Quantum bond vibrations in an acyclic C₁₃H₁₅⁻ skeleton

In a Su–Schrieffer–Heeger model without Coulomb terms, 14 π electrons in all, each of spin ½, move on 13 carbon atoms, bonded along 1–2–3–4–5–6–7–8, 3–13, 4–12, 5–10–11, 6–9. The one-electron matrix h has −t on each of the 12 bonds, and each t is the coordinate of its own untruncated oscillator, with the potential (t − 1)²/κ and the quantum ω. In units of an unstrained bond's hopping, κ = 1 and ω = 0.05. Enclose the ground energy E, counted from the free oscillators' zero-point energy.

Bounds are rounded outwards (lower ones down, upper ones up), and both terms of a bond's energy are rounded so as to lower it. The tables' gaps come from the printed numbers.

At t = 1, det(x + h) = x(x − 1)(x + 1)(x¹⁰ − 11x⁸ + 40x⁶ − 56x⁴ + 27x² − 4). The occupied Hückel levels are −2.272, −1.812, −1.347, −1.000, −0.676, −0.533, 0, which give −15.280. A Lewis structure that doubles 1–2, 3–13, 4–12, 6–9, 7–8, 10–11, at t = 2, gives E ≤ −6·3 = −18.

At any geometry the electrons' energy is at least −tr|X| + μ, with X = h − μ, and tr|X| ≤ tr(A + XA⁻¹X)/2 for every matrix A > 0. That is quadratic in the t's, so H lies above a set of softened harmonic oscillators. For μ = 0 and a diagonal A, each atom adds −A/2. A bond gains −ct², with c the mean of 1/A on its two atoms, and its ground energy is −c/(1 − κc) + (ω/2)(√(1 − κc) − 1).
A = 2.4, as in McClelland's bound, gives E ≥ −13·1.2 − 12(0.7143 + 0.006) = −24.2436. Better, take A = 1.9 on the six atoms with one bond, 2.5 on the three atoms with two bonds and 2.8 on the four atoms with three bonds:
three bonds of type 1–2: c = 44/95, 1 − κc = 51/95, energy −0.8628 − 0.0067
three bonds of type 1–3: c = 235/532, 1 − κc = 297/532, energy −0.7913 − 0.0064
three bonds of type 2–3: c = 53/140, 1 − κc = 87/140, energy −0.6092 − 0.0053
three bonds of type 3–3: c = 5/14, 1 − κc = 9/14, energy −0.5556 − 0.005
So E ≥ −(6·1.9 + 3·2.5 + 4·2.8)/2 − 3·0.8695 − 3·0.7977 − 3·0.6145 − 3·0.5606 = −23.5769.

From above, relaxing the bonds to t = 1 + κp, with p the bond order, moves the levels to −3.46, −2.89, −2.33, −1.88, −1.44, −1.22, 0, at an elastic cost of 5.623. From the unrounded levels, that determinant gives E ≤ −20.788, and mixing in states with one phonon and one electron–hole pair gives E ≤ −20.810 (30 ms). The unrounded levels' HOMO–LUMO gap goes from 0.533 to 1.216. The tables give upper minus lower bound relative to the upper bound's gain over Hückel, here 5.530. The choice A = |X|, with μ at the Fermi level, makes the inequality exact at one geometry. At the relaxed one its diagonal is 1.85, 2.26, 2.50, 2.52, 2.21, 2.54, 2.25, 1.86, 1.63, 2.30, 1.73, 1.64, 1.73. The first two rows are worked above, and each later bound is a separate certificate with a full matrix A.
A | E ≥ | gap
a number | −24.2436 | 62%
by number of bonds | −23.5769 | 50%
|X| with every t ≈ 1.63 | no bound: the oscillators are unstable | undefined
|X| at the relaxed geometry | −20.916 | 1.9%
optimized (80 ms) | −20.913 | 1.9%

At the relaxed geometry the comparison potential touches the true one and is convex, so for classical nuclei that geometry is the global minimum (to 10⁻⁶ in energy). The optimized A leaves frequencies of 0.37, 0.37, 0.43, 0.46, 0.56, 0.57, 0.65, 0.67, 0.73, 0.75, 0.78, 0.79 times ω. Against the determinant it loses 0.125, 1.9% of that in the potential's minimum and 98.1% in zero-point energy, while the phonon admixture gains 0.022. Uncertified:
bonds | Hückel p | relaxed t | mean t in the lower bound
1–2 | 0.91 | 1.95 | 1.94
2–3 | 0.41 | 1.31 | 1.31
3–4 | 0.37 | 1.29 | 1.29
3–13 | 0.83 | 1.91 | 1.89
4–5, 5–6 | 0.47 | 1.45 | 1.45
4–12 | 0.77 | 1.82 | 1.82
5–10 | 0.52 | 1.47 | 1.47
6–7 | 0.40 | 1.30 | 1.30
6–9 | 0.76 | 1.82 | 1.81
7–8 | 0.91 | 1.95 | 1.95
10–11 | 0.83 | 1.86 | 1.86

one change | range of relaxed t | E ≥, relaxed A | E ≥, optimized A | E ≤ | gap
ω = 0.03 | as above | −20.865 | −20.864 | −20.802 | 1.1%
ω = 0.3 | as above | −21.551 | −21.483 | −20.907 | 10%
ω = 0.5 | as above | −22.059 | −21.901 | −20.973 | 16%
ω = 1 | as above | −23.329 | −22.864 | −21.105 | 30%
κ = 0.1 | 1.04 to 1.09 | −15.836 | −15.836 | −15.822 | 2.6%
κ = 0.2 | 1.07 to 1.18 | −16.393 | −16.393 | −16.366 | 2.5%
κ = 0.3 | 1.10 to 1.28 | −16.953 | −16.952 | −16.913 | 2.4%
κ = 1.2 | 1.33 to 2.15 | −22.065 | −22.060 | −21.941 | 1.8%
κ = 1.5 | 1.38 to 2.45 | unstable | −23.792 | −23.647 | 1.7%